Dicke model of 5 qubits with a direct dipole coupling

N = 5 qubits with Pauli matrices X, Y, Z couple to an untruncated mode through q = a + a† and y = ΣXᵢ/√N. In units of a's quantum,
H = a†a + 0.25ΣZᵢ + qy − 0.1y².
Enclose the ground energy E over all spin sectors, and ⟨q²⟩.

Bounds, which may include a small safety margin, are rounded outwards (lower ones down, upper ones up), and product states' energies are rounded up. Gaps come from the printed numbers.

With |A|² = A†A, a†a = |a − a†|²/4 + q²/4 − 1/2, so the commuting coordinates x = (q, y) have the potential xᵀKx/4, with K = [1, 2; 2, −0.4]. The qubits' splitting is Δ = 0.5. If their total spin were an oscillator (Holstein–Primakoff), the squared frequencies would be the eigenvalues of diag(1, 0.5)(K + diag(0, 0.5)), so z² − 1.05z − 1.95 = 0 and z ≈ −0.967, 2.02. A negative root means that ⟨X⟩ = 0 is unstable at large N, so there is no estimate. A product state with ⟨X⟩ = 0.993, and each mode in its best Gaussian state, gives E ≤ −5.57230. Ritz's method on 486 permutation-symmetric states about ⟨X⟩ = 0 gives E ≤ −5.57510, a gain of C ≈ 0.00280.

From below, subtract |A|²/4 for one operator A on each mode and each qubit, as if the ground state were a Gaussian in x.
For a: A = (a − a†) + 0.99q + 1.98y. Its commutator leaves (0.99 − 1)/2 = −0.005.
For a qubit: A = −icY + 2.1(X − y/√5) + (0.09q + 0.2y)/√5. Its own X has the weight 2.1 + (0.2 − 2.1)/5 = 1.72, so c = 0.5/1.72 ≈ 0.29070 makes the commutator supply 0.25Z. In the sum over the group, Σ(X − y/√N)² = N − y² and its cross terms cancel, so the group costs 5(c² + 2.1²)/4 ≤ 5.61814.
Let W's rows be the linear forms in x that end each A. What is left of K is
K + diag(0, 2.1²) − WᵀW = [0.0118, 0.0218; 0.0218, 0.0496].
That is positive semidefinite, with the nonzero pivots 0.012, 0.0093, so E ≥ −0.005 − 5.61814 = −5.62314.

With more digits, and with parts of W left out:
restriction | lower bound | gap/C | time
no x in the mode's A (adiabatic) | −6.073 | 178 | 10 ms
W diagonal | −6.099 | 187 | 10 ms
no q in the qubits' A | −5.611 | 13 | 10 ms
no y in the mode's A | −6.060 | 173 | 10 ms
no restriction | −5.60826 | 12 | 20 ms

Re-optimized squares give H + 0.05q² ≥ −4.74631 and H − 0.01q² ≥ −5.82278. Subtracting E ≤ −5.5751 and dividing shows 16.5758 ≤ ⟨q²⟩ ≤ 24.768 in the ground state, where a's vacuum has 1.

With one thing changed, and C taken afresh in each row:
change | product state's ⟨X⟩ | its energy | oscillator estimate | E | gap/C
mode–qubit couplings × 0.25 | 0.48 | −1.3607 | unstable | [−1.4640, −1.4563] | 0.081
× 0.5 | 0.925 | −1.986 | unstable | [−2.078, −2.014] | 2.3
× 0.75 | 0.981 | −3.4340 | unstable | [−3.4898, −3.4410] | 7.0
× 1.5 | 0.999 | −11.7825 | unstable | [−11.8014, −11.7841] | 11
× 2 | 1 | −20.499 | unstable | [−20.530, −20.519] | 0.55
each N × 4 | 0.993 | −22.2850 | unstable | [−22.3138, −22.2878] | 9.3
each N × 20 | 0.994 | −111.4196 | unstable | [−111.4486, −111.4241] | 5.4